A waveguide of width 5 with two bulges

x | 0 | 2 | 4 | 10 | 14 | 16 | 17 | 20 | 22 | 24 | 25
ceiling | 5 | 8 | 9 | 9 | 8 | 9 | 8 | 8 | 6 | 3 | 5
floor | 0 | 0 | 0 | 0 | 0 | 0 | 0 | 0 | 0 | 0 | 0

Two hard walls run straight between these heights, and level beyond them. Bound the eigenvalues λₙ of −∇² below the continuum.

Bounds are rounded outwards (lower ones down, upper ones up), and all levels with the potential V are rounded down. Gaps and percentages come from the printed numbers.

The continuum's edge is π²/25 = 0.3947842. A cross-section of width w costs at least V = π²/w², so the lowest level of −f″ + Vf is a lower bound. Trial states f(x) times the local transverse ground state instead see W = V + (π²(a² + ab + b²)/3 + (a − b)²/4)/w², where a and b are the floor's and ceiling's slopes. So every level of −f″ + Wf is an upper bound (Born–Huang).

x | w | a, b | Ww²
0 to 2 | 5 to 8 | 0, 3/2 | 7π²/4 + 9/16 = 17.83
2 to 4 | 8 to 9 | 0, 1/2 | 13π²/12 + 1/16 = 10.75
4 to 10 | 9 | 0, 0 | π² = 9.870
10 to 14 | 9 to 8 | 0, −1/4 | 49π²/48 + 1/64 = 10.09
14 to 16 | 8 to 9 | 0, 1/2 | 13π²/12 + 1/16 = 10.75
16 to 17 | 9 to 8 | 0, −1 | 4π²/3 + 1/4 = 13.41
17 to 20 | 8 | 0, 0 | π² = 9.870
20 to 22 | 8 to 6 | 0, −1 | 4π²/3 + 1/4 = 13.41
22 to 24 | 6 to 3 | 0, −3/2 | 7π²/4 + 9/16 = 17.83
24 to 25 | 3 to 5 | 0, 2 | 7π²/3 + 1 = 24.03

At the energy edge − κ², the solution that decays on the left starts with f′/f = κ. By Sturm, a level lies lower exactly if f has a node or ends with f′/f < −κ. In unit steps, integrate with each step's least V at κ = 0.51, and with its largest W at κ = 0.48. The integration carries unrounded values.

to x | w there | least V | f′/f | largest W | f′/f
1 | 13/2 | 0.234 | 0.406 | 0.713 | 0.672
2 | 8 | 0.154 | 0.303 | 0.422 | 0.562
3 | 17/2 | 0.137 | 0.234 | 0.168 | 0.362
4 | 9 | 0.122 | 0.179 | 0.149 | 0.254
5 | 9 | 0.122 | 0.141 | 0.122 | 0.168
6 | 9 | 0.122 | 0.112 | 0.122 | 0.106
7 | 9 | 0.122 | 0.089 | 0.122 | 0.057
8 | 9 | 0.122 | 0.070 | 0.122 | 0.013
9 | 9 | 0.122 | 0.053 | 0.122 | −0.030
10 | 9 | 0.122 | 0.038 | 0.122 | −0.075
11 | 35/4 | 0.122 | 0.025 | 0.132 | −0.117
12 | 17/2 | 0.129 | 0.018 | 0.140 | −0.161
13 | 33/4 | 0.137 | 0.020 | 0.148 | −0.211
14 | 8 | 0.145 | 0.030 | 0.158 | −0.276
15 | 17/2 | 0.137 | 0.031 | 0.168 | −0.376
16 | 9 | 0.122 | 0.017 | 0.149 | −0.629
17 | 8 | 0.122 | 0.004 | 0.210 | −1.534
18 | 8 | 0.154 | 0.024 | 0.154 | node
19 | 8 | 0.154 | 0.042 | 0.154 | –
20 | 8 | 0.154 | 0.059 | 0.154 | –
21 | 7 | 0.154 | 0.074 | 0.274 | –
22 | 6 | 0.201 | 0.130 | 0.372 | –
23 | 9/2 | 0.274 | 0.234 | 0.881 | –
24 | 3 | 0.487 | 0.455 | 1.982 | –
25 | 5 | 0.395 | 0.489 | 2.670 | –

The first ends above −0.51 with no node, so no level is below 0.1346. The second has a node, so λ₁ ≤ 0.1644. These and finer steps give these levels, where with V only the first is a bound:

step | levels with V | with W
1 | 0.1447, 0.1953, 0.2704, 0.3595 | 0.1590, 0.2307, 0.3257
1/4 | 0.1475, 0.2013, 0.2804, 0.3762 | 0.1560, 0.2235, 0.3150
1/32 | 0.1484, 0.2031, 0.2833, 0.3807 | 0.1552, 0.2216, 0.3122

Cutting off a lead 1.5 widths down with a Robin wall of coefficient κ leaves a tail that costs at least its threshold minus κ². So λₙ is at least the smaller of that and the cut region's n-th level, which finite elements bound by Lehmann–Goerisch. The same functions, with tails that decay at the rate κ, give upper bounds. Binding is the edge minus the upper bound.

n | κ | lower | upper | binding/edge | gap/binding
1 | 0.4922 | 0.152420 | 0.152422 | 61.4% | 0.00083%
2 | 0.4251 | 0.213978 | 0.213980 | 45.8% | 0.0011%
3 | 0.3008 | 0.304232 | 0.304236 | 22.9% | 0.0044%

Neumann cuts at x = 0 and 25 leave level 4 at or above 0.3990, so exactly three levels lie below the edge. Of the binding energies of the first three, in steps of 1/32, V gives 102%, 106% and 123%, and W gives 99%, 96% and 91%. The stepped V also has one spurious level.